Whole electrons as constraints: MgS⁻ as its bond stretches, (7e, 7o)

The bond length is set to r = 2.21, 4.4, 5.5 and 7.1 Å. At each point H is the Coulomb Hamiltonian of 7 electrons in the 7 active orbitals of a ²A₁ CASSCF/cc-pVDZ solution, with 11 inner orbitals (7 a₁, 2 b₁, 2 b₂) kept full. This finite model is defined by its integrals in double precision, and its lower bounds say nothing about the continuum.

The active orbitals are rotated to diagonalize their Löwdin population on one side of the bond, A (Mg), assigned to A if that exceeds ½, and made natural within each side. At 7.1 Å, A has orbitals 1 and 2 of these (C2v labels), where outer means beyond the valence shells:
1 (a₁): Mg 3sσ
2 (a₁): Mg 3pσ
3 (b₁): S 3pπ
4 (b₂): S 3pπ
5 (a₁): S 3pσ
6 (b₁): outer S pπ
7 (b₂): outer S pπ

E(r) is H's lowest doublet eigenvalue, in millihartree (mEh) from −597.230 hartree, and the stretching energy is E(7.1 Å) − E(2.21 Å). Do the density-matrix lower bounds share out fractions of an electron, and what does it buy to forbid that?

Energy bounds are rounded outwards (lower ones down, upper ones up). The gaps and percentages that follow come from the printed numbers.

⟨H⟩ is linear in the one- and two-electron density matrices (the moments), so its minimum under conditions that every state obeys is a lower bound, here certified in interval arithmetic. The minimizing moments are called the optimum. With annihilators a, occupations n = a†a and their total N, ⟨B†B⟩ ≥ 0 for any linear combination B of monomials aa (D), a†a† (Q) or a†a (G). For aaa (T1) or a†aa (T2), the three-electron terms cancel in ⟨B†B + BB†⟩ ≥ 0. With S_z = S = 1/2, the sum rules are ⟨X(N↑ − 4)⟩ = ⟨X(N↓ − 3)⟩ = ⟨XS₊⟩ = 0 for X = 1 or a†a.

A count K, meaning a sum of occupations with integer coefficients, has integer eigenvalues, so ⟨(K − j)(K − j − 1)⟩ ≥ 0 for every whole j. This cut is linear in the moments. It says that if ⟨K⟩ has the fractional part f, then K's variance is at least f(1 − f), where G only asks for 0.

Full CI gives a numerically exact trial state Ψ, and a stretching energy of 90.65 mEh. Each lower bound below is followed by its gap to the trial energy, as a share of that. N_A counts the active electrons on A, and is listed by its mean and variance (rounded and uncertified). A ! marks a variance that no state could have.
r | E ≤ | N_A in Ψ | E ≥ by DQG | its N_A | E ≥ by DQG+T1+T2 | its N_A
2.21 Å | 0.007 | 2.198, 0.658 | −4.32 (4.8%) | 2.206, 0.655 | −0.112 (0.13%) | 2.198, 0.657
4.4 Å | 82.453 | 2.018, 0.020 | 81.719 (0.81%) | 2.021, 0.022 | 82.438 (0.017%) | 2.018, 0.020
5.5 Å | 88.209 | 2.004, 0.004 | 87.707 (0.55%) | 2.007, 0.004 ! | 88.196 (0.014%) | 2.004, 0.004
7.1 Å | 90.657 | 2.000, 0.000 | 90.107 (0.61%) | 2.007, 0.000 ! | 90.645 (0.013%) | 2.000, 0.000
So at 7.1 Å, DQG shares the charge between the sides as no state or mixture of states could. (A's number of orbitals is 2 at 7.1 Å but 3 at 2.21 Å, which shifts N_A between rows by itself.)

At 7.1 Å, Ψ has the leading weights |2022100⟩ 0.955, |0222100⟩ 0.036, |2011111⟩ 0.0035, |2002120⟩ 0.0022 (digits are occupations), and the mean occupations 1.93, 0.07, 1.99, 1.99, 1.00, 0.01, 0.01. The DQG optimum has 1.92, 0.08, 1.99, 1.99, 1.00, 0.01, 0.01. A search over coefficients 0 and ±1 now adds, at first one at a time, cuts that are violated by over 0.001 (n with no arrow counts both spins). Each line describes the optimum under the cuts above it, only the first few are shown, and a sum marked ≈ was taken before rounding. From DQG, each line's cut is the best of up to six tried, except an opening one for N_A.

From DQG, where E ≥ 90.107:
K = N_A = n₁ + n₂ has the mean 2.0072 and the variance 0.0005, below 0.0072×0.9928 = 0.0071 (in Ψ, 2.0002 and 0.0002). Imposing ⟨(K − 2)(K − 3)⟩ ≥ 0 gives E ≥ 90.274, with 30% of the gap closed.
K = n₃ + n₄ + n₅↓ + n₆↓ + n₇↓ − n₁ − n₂ has the mean 1.9910 and the variance 0.0055, below 0.9910×0.0090 = 0.0089 (in Ψ, 1.9915 and 0.0098). Imposing ⟨(K − 1)(K − 2)⟩ ≥ 0 gives E ≥ 90.287, with 33% of the gap closed so far.
K = n₃↓ + n₄↓ + n₅↑ + n₆↓ + n₇↓ − n₁↓ − n₂↓ − n₇↑ has the mean 1.9903 and the variance 0.0069, below 0.9903×0.0097 = 0.0096 (in Ψ, 1.9953 and 0.0053). Imposing ⟨(K − 1)(K − 2)⟩ ≥ 0 gives E ≥ 90.298, with 35% of the gap closed so far.

At 4.4 Å, the orbitals are 1 [Mg 3sσ, a₁], 2 [Mg 3pσ, a₁], 3 [S 3pπ, b₁], 4 [S 3pπ, b₂], 5 [S 3pσ, a₁], 6 [outer S pπ, b₁] and 7 [outer S pπ, b₂], with the first 2 on A. Ψ has the leading weights |2022100⟩ 0.940, |0222100⟩ 0.030, |2122000⟩ 0.018, |2011111⟩ 0.0038, and the mean occupations 1.94, 0.08, 1.99, 1.99, 0.98, 0.01, 0.01. The DQG optimum has 1.94, 0.08, 1.98, 1.98, 1.00, 0.01, 0.01.

From DQG, where E ≥ 81.719:
K = n₁↓ + n₂↓ + n₅↓ has the mean 1.0172 and the variance 0.0157, below 0.0172×0.9828 = 0.0169 (in Ψ, 1.0004 and 0.0004). Imposing ⟨(K − 1)(K − 2)⟩ ≥ 0 gives E ≥ 81.743, with 3.3% of the gap closed.

The lower bounds after up to 21 such cuts each (at most 12 a round), with the share of each gap that the cut for N_A alone closes, and that all of them close (– if the search found none violated by over 0.001 at the start, or there was no gap):
r | DQG and cuts | N_A alone | all cuts | DQG+T1+T2 and cuts | N_A alone | all cuts
2.21 Å | −4.19 (4.6%) | – | 3.0% | −0.112 (0.13%) | – | –
4.4 Å | 81.743 (0.78%) | – | 3.3% | 82.438 (0.017%) | – | –
5.5 Å | 87.786 (0.47%) | 11% (E ≥ 87.761) | 16% | 88.196 (0.014%) | – | –
7.1 Å | 90.302 (0.39%) | 30% (E ≥ 90.274) | 35% | 90.645 (0.013%) | – | –

At 7.1 Å, DQG with cuts (16 s, the whole search included) is still looser than DQG+T1+T2 without (4.5 s). In this orbital space the stretching energy is at least 90.107 − 0.007 = 90.1 mEh by DQG, and at least 90.645 − 0.007 = 90.638 by DQG+T1+T2.